Beyond T2 with three-electron density matrices: bromoketene (BrCHCO) with C2–Br at 3.8 Å, (8e, 7o)

The model geometry is planar Cs, with these bond lengths in Å: C1–O 1.16; C1–C2 1.32; C2–Br 1.88; C2–H 1.08. Angles: O–C1–C2 180°, Br–C2–C1 120°, H–C2–C1 122°. From there C2–Br is set to 3.8 Å, the pieces moving rigidly. H is the Coulomb Hamiltonian of 8 electrons in the 7 natural orbitals of a ¹A′ CASSCF/def2-SVP solution, with 24 inner orbitals (19 a′, 5 a″) kept full. This finite model is defined by its integrals in double precision, and its lower bounds say nothing about the continuum.

Orbitals (Cs labels; main atomic weights):
1 (a″): π(C1–O); O 2p 55%, C1 2p 37%
2 (a″): mixed π; C2 2p 59%, O 2p 30%
3 (a′): in-plane π(C1–O); O 2p 63%, C1 2p 33%
4 (a′): σ(C2–Br); Br 4p 51%, C2 2p 34%
5 (a′): σ*(C2–Br); Br 4p 49%, C2 2p 35%
6 (a″): π*(C1–O, C1–C2); C1 2p 51%, C2 2p 33%
7 (a′): in-plane π*(C1–O); C1 2p 60%, O 2p 25%

The determinant Φ with occupations |2222000⟩ lies at −2722.8782 hartree. E is H's lowest singlet eigenvalue, in millihartree (mEh) from there, and −E will be called the correlation energy. How much of the gap that the two-electron conditions leave do the four three-electron conditions close, and which of them matter?

Energy bounds are rounded outwards (lower ones down, upper ones up). The gaps and percentages that follow come from the printed numbers, except the last sentence's shares, which are rounded to add up to 100%.

⟨H⟩ is linear in the one- and two-electron density matrices (the moments), so its minimum under conditions that every state obeys is a lower bound, here certified in interval arithmetic. The minimizing moments are called the optimum. With annihilators a, occupations n = a†a and their total N, ⟨B†B⟩ ≥ 0 for any linear combination B of monomials aa (D), a†a† (Q) or a†a (G). For aaa (T1) or a†aa (T2), the three-electron terms cancel in ⟨B†B + BB†⟩ ≥ 0. The moments are spin-invariant, and obey the sum rules ⟨X(N − 8)⟩ = ⟨XS_z⟩ = 0 for X = 1 or a†a.

Full CI (254 ¹A′ functions) gives a state Ψ with the leading weights |2222000⟩ 0.558, |2220200⟩ 0.367, |2022020⟩ 0.0096, |2202002⟩ 0.0080, |2020220⟩ 0.0066, |2121110⟩ 0.0061. With such a weight, Φ may lie well above the Hartree–Fock determinant, which would make relative gaps look smaller. Another singlet lies only about 7.4 mEh higher, so an optimum may resemble a mixture of states more than Ψ. Ψ proves E ≤ −227.2613 and is numerically exact, so a lower bound's gap to that is its own slack. With two-electron moments alone:
conditions | E ≥ | gap | gap over −E | seconds
DQG | −261.1 | 33.8387 | 15% | 0.1
DQG+T1 | −243.22 | 15.9587 | 7.0% | 0.2
DQG+T1+T2 | −229.33 | 2.0687 | 0.91% | 1.8

T1 and T2 each ask only that a sum of two squares be positive. With three-electron moments as further unknowns, each square can be held positive alone: ⟨B†B⟩ ≥ 0 for B of type aaa (D3) and a†a†a† (Q3), which add up to T1, and a†aa (E3) and a†a†a (F3), which add up to T2. The sum rules, now also with X = a†a†aa, tie the 56 electron triples to the 28 pairs. The unknowns grow from 353 to 3,871, and the new conditions are matrices of these sizes, by spatial symmetry.
operators | a′ | a″
D3, Q3, spin 1/2 | 56 | 56
D3, Q3, spin 3/2 | 16 | 19
E3, F3, spin 1/2 | 172 | 171
E3, F3, spin 3/2 | 72 | 75

Each line below adds some of them to DQG+T1+T2. An eigenvalue is the least value of a condition's mean square over B with coefficients of norm 1, and the last column has those below −10⁻⁵ of the conditions left out, at the optimum found. That optimum is uncertified. Its three-electron moments do not enter ⟨H⟩ and need not be unique, so one violated inequality can sometimes be mended at no cost, even where the whole condition cannot.
added | E ≥ | gap over −E | share of the DQG+T1+T2 gap closed | seconds | eigenvalues
D3 and Q3 | −229.31 | 0.90% | 1.0% | 34 | E3 −0.015, F3 −0.016
E3 | −228.598 | 0.59% | 35% | 37 | D3 −0.00033, Q3 −0.0039, F3 −0.0067
F3 | −227.780 | 0.23% | 75% | 39 | D3 −0.00043, Q3 −0.00063, E3 −0.0013
E3 and F3 | −227.492 | 0.10% | 89% | 47 | D3 −0.00002, Q3 −0.00033
all four | −227.4168 | 0.068% | 92% | 49 | –

With D3 and Q3, the optimum violates F3, for example on orbitals 1 [π(C1–O)], 3 [in-plane π(C1–O)], 5 [σ*(C2–Br)] and 6 [π*(C1–O, C1–C2)]. Take B₁ = a†₅↑a†₆↑a₁↓, B₂ = a†₃↑a†₅↑a₅↓ and B₃ = a†₁↑a†₅↑a₆↓.
rounded mean of | Ψ | optimum
B₁†B₁ = n₁↓(1−n₅↑)(1−n₆↑) = n₁↓ − n₁↓n₅↑ − n₁↓n₆↑ + n₁↓n₅↑n₆↑ | 0.5739 | 0.5441
B₂†B₂ = (1−n₃↑)(1−n₅↑)n₅↓ | 0.0018 | 0.0030
B₃†B₃ = (1−n₁↑)(1−n₅↑)n₆↓ | 0.0025 | 0.0024
B₁†B₂ = (1−n₅↑)a†₁↓a†₃↑a₆↑a₅↓ | −0.0028 | −0.0030
B₁†B₃ = (1−n₅↑)a†₁↑a†₁↓a₆↓a₆↑ | −0.0326 | −0.0330
B₂†B₃ = −(1−n₅↑)a†₁↑a†₅↓a₆↓a₃↑ | 0.0005 | 0.0022
For B = B₁ − 7B₂ + 13B₃, the last column gives ⟨B†B⟩ = 0.5441 + 49×0.0030 + 169×0.0024 + 14×0.0030 − 26×0.0330 − 182×0.0022 = −0.1197, against 0.1852 in Ψ. T2 lets this pass, because the optimum's ⟨BB†⟩ is about 70, which makes up for it. Imposing this 3×3 block alone gains next to nothing.

With E3, the optimum violates F3, for example on orbitals 1 [π(C1–O)], 2 [mixed π] and 3 [in-plane π(C1–O)]. For B = a†₁↑a†₂↑a₃↑, B†B = (1−n₁↑)(1−n₂↑)n₃↑ = n₃↑ − n₁↑n₃↑ − n₂↑n₃↑ + n₁↑n₂↑n₃↑ has the rounded mean 0.0000 in Ψ, but −0.0004 in that optimum. T2 lets this pass, because the optimum's ⟨BB†⟩ is about 0.026, which makes up for it. Imposing this inequality alone gives E ≥ −228.592, closing 0.4% of the gap of that rung.

The optima can be compared with Ψ. In this selection, n with no arrow counts both spins, and S is an orbital's spin.
rounded mean of | Ψ | all four | DQG+T1+T2 | DQG
n₁ | 1.980 | 1.979 | 1.973 | 1.943
n₂ | 1.945 | 1.938 | 1.847 | 1.502
n₃ | 1.940 | 1.939 | 1.938 | 1.930
n₄ | 1.203 | 1.206 | 1.234 | 1.366
n₅ | 0.800 | 0.804 | 0.860 | 1.075
n₆ | 0.074 | 0.074 | 0.078 | 0.080
n₇ | 0.059 | 0.059 | 0.068 | 0.103
a†₅↑a†₅↓a₄↓a₄↑ | −0.476 | −0.472 | −0.431 | −0.254
a†₆↑a†₆↓a₂↓a₂↑ | −0.126 | −0.125 | −0.116 | −0.105
a†₇↑a†₇↓a₃↓a₃↑ | −0.115 | −0.115 | −0.114 | −0.137
S₃·S₇ | −0.008 | −0.008 | −0.007 | −0.008
S₁·S₆ | −0.008 | −0.008 | −0.007 | −0.006

So −227.4168 ≤ E ≤ −227.2613. The three-electron conditions divide the gap by about 2.0687/0.1555 = 13, for 27 times the run time. What is left is the sum of the certificate's squares in Ψ. In the one found, before rounding, E3 holds 51%, F3 holds 42% and Q3 holds 7%.